The order of the levels of a Woods–Saxon model of the protons in ¹⁹⁶Pt

In the continuum in three dimensions, H = −21∇² + V(r), in MeV and fm, with V(r) = −58/(1 + e^(1.5(r − 7.4))). The spin–orbit term −0.7(ℓ·s)V′/r is added, and so is the field of a uniformly charged ball of radius 7.4, which is 111/r outside it. The parameters are round model values. A level's label starts with its number of radial nodes plus one. In what order do the bound levels come, as 78 spin-½ particles fill them, and how short a proof does each step have?

Bounds are rounded outwards (lower ones down, upper ones up), and each staircase's heights away from the curve that it bounds, sometimes with an extra margin. Gaps between levels come from the printed numbers.

At a fixed energy ε, the reduced radial function obeys w″ = Qw, with Q = ℓ(ℓ + 1)/r² + (U − ε)/21 and U the whole potential. By Sturm's theorem its zeros count the sector's levels below ε, and raising Q can only remove zeros. So a staircase above Q can prove that one level is below ε, and a staircase below Q that the next is above. The table lists consecutive levels from a validated integration, leaving out the deepest, with the running number of states. It then gives the gap to the next level, between the middles of their intervals and relative to the lower one's binding energy, a separating ε, and the fewest steps found for the two staircases, with at most 60 each and round radii.

level | E between | states | gap | ε | steps
2p3/2 | −15.849 and −15.848 | 38 | 6.0% | – | none found
2p1/2 | −14.899 and −14.898 | 40 | 2.3% | – | none found
1g9/2 | −14.553 and −14.552 | 50 | 25% | −13 | 18 + 9
1g7/2 | −10.87 and −10.86 | 58 | 15% | −10 | 32 + 60
2d5/2 | −9.227 and −9.226 | 64 | 9.2% | – | none found
1h11/2 | −8.380 and −8.379 | 76 | 13% | – | none found
2d3/2 | −7.328 and −7.327 | 80 | 6.0% | – | none found
3s1/2 | −6.886 and −6.885 | 82 | 56% | −5 | 9 + 12
1h9/2 | −3.054 and −3.053 | 92 | 23% | – | none found
2f7/2 | −2.361 and −2.360 | 100 | – | – | –
In this model the 78 particles leave two places free in 2d3/2.

Two of these pairs of staircases are written out below. On a step of height ±k², let a be k times its length. Then y = w′/w becomes k(y + k tanh a)/(k + y tanh a) for +k², and k(y − k tan a)/(k + y tan a) for −k². w starts at zero, and the last step adds a zero if it's entered with y < −k. A wall is an infinitely high step, which starts w at zero or ends the count. Each row gives the radius where a step ends, its height (proved in interval arithmetic), a, the new y and the zeros so far. The proof itself uses unrounded a and y.

For 1g9/2 < −13, ℓ = 4 and ℓ·s = 2, and a staircase above Q must give at least one zero:
r | height | a | y | zeros
2.25 | wall | – | ∞ | 0
3.1 | 2.847 | 1.434 | 1.890 | 0
3.6 | 0.949 | 0.4871 | 1.242 | 0
4 | 0.392 | 0.2504 | 0.9386 | 0
4.3 | 0.083 | 0.08643 | 0.7522 | 0
4.6 | −0.096 | 0.09295 | 0.5898 | 0
4.9 | −0.241 | 0.1473 | 0.4388 | 0
5.2 | −0.358 | 0.1795 | 0.2914 | 0
5.5 | −0.448 | 0.2008 | 0.1426 | 0
6.3 | −0.505 | 0.5685 | −0.2760 | 0
6.6 | −0.413 | 0.1928 | −0.4383 | 0
6.8 | −0.317 | 0.1126 | −0.5504 | 0
7 | −0.193 | 0.08786 | −0.6621 | 0
7.3 | 0.037 | 0.05771 | −0.8122 | 0
7.6 | 0.299 | 0.1640 | −0.9536 | 0
8 | 0.645 | 0.3212 | −1.116 | 0
8.8 | 1.113 | 0.8440 | −1.431 | 0
∞ | 1.282 | – | k ≈ 1.132 | 1

For 1g7/2 > −13, ℓ = 4 and ℓ·s = −5/2, and a staircase below Q must give no zeros:
r | height | a | y | zeros
3.1 | 0.955 | 3.029 | 0.9818 | 0
3.8 | 0.24 | 0.3429 | 0.6882 | 0
4.3 | −0.069 | 0.1313 | 0.4855 | 0
4.8 | −0.27 | 0.2598 | 0.2783 | 0
6.2 | −0.389 | 0.8732 | −0.3040 | 0
6.6 | −0.268 | 0.2071 | −0.4708 | 0
7 | −0.062 | 0.09960 | −0.6112 | 0
7.5 | 0.232 | 0.2408 | −0.7104 | 0
∞ | 0.619 | – | k ≈ 0.7868 | 0

For 3s1/2 < −5, ℓ = 0 and ℓ·s = 0, and a staircase above Q must give at least three zeros:
r | height | a | y | zeros
3.4 | −1.45 | 4.094 | 0.8565 | 1
5.3 | −1.52 | 2.342 | 7.426 | 2
6.3 | −1.26 | 1.122 | 0.3451 | 2
6.6 | −1.09 | 0.3132 | 0.006304 | 2
6.9 | −0.87 | 0.2798 | −0.2612 | 2
7.3 | −0.52 | 0.2884 | −0.5324 | 2
7.7 | −0.15 | 0.1549 | −0.7550 | 2
8.3 | 0.31 | 0.3341 | −1.022 | 2
∞ | 0.72 | – | k ≈ 0.8485 | 3

For 1h9/2 > −5, ℓ = 5 and ℓ·s = −3, and a staircase below Q must give no zeros:
r | height | a | y | zeros
3.3 | 1.242 | 3.678 | 1.116 | 0
3.9 | 0.446 | 0.4007 | 0.8375 | 0
4.3 | 0.094 | 0.1226 | 0.6562 | 0
4.7 | −0.16 | 0.1600 | 0.4678 | 0
5.1 | −0.333 | 0.2308 | 0.2790 | 0
6.3 | −0.439 | 0.7951 | −0.2774 | 0
6.7 | −0.324 | 0.2277 | −0.4614 | 0
7.1 | −0.112 | 0.1339 | −0.6219 | 0
7.5 | 0.18 | 0.1697 | −0.7307 | 0
8.2 | 0.486 | 0.4880 | −0.7898 | 0
12 | 0.878 | 3.561 | 0.9194 | 0
∞ | 0.238 | – | k ≈ 0.4879 | 0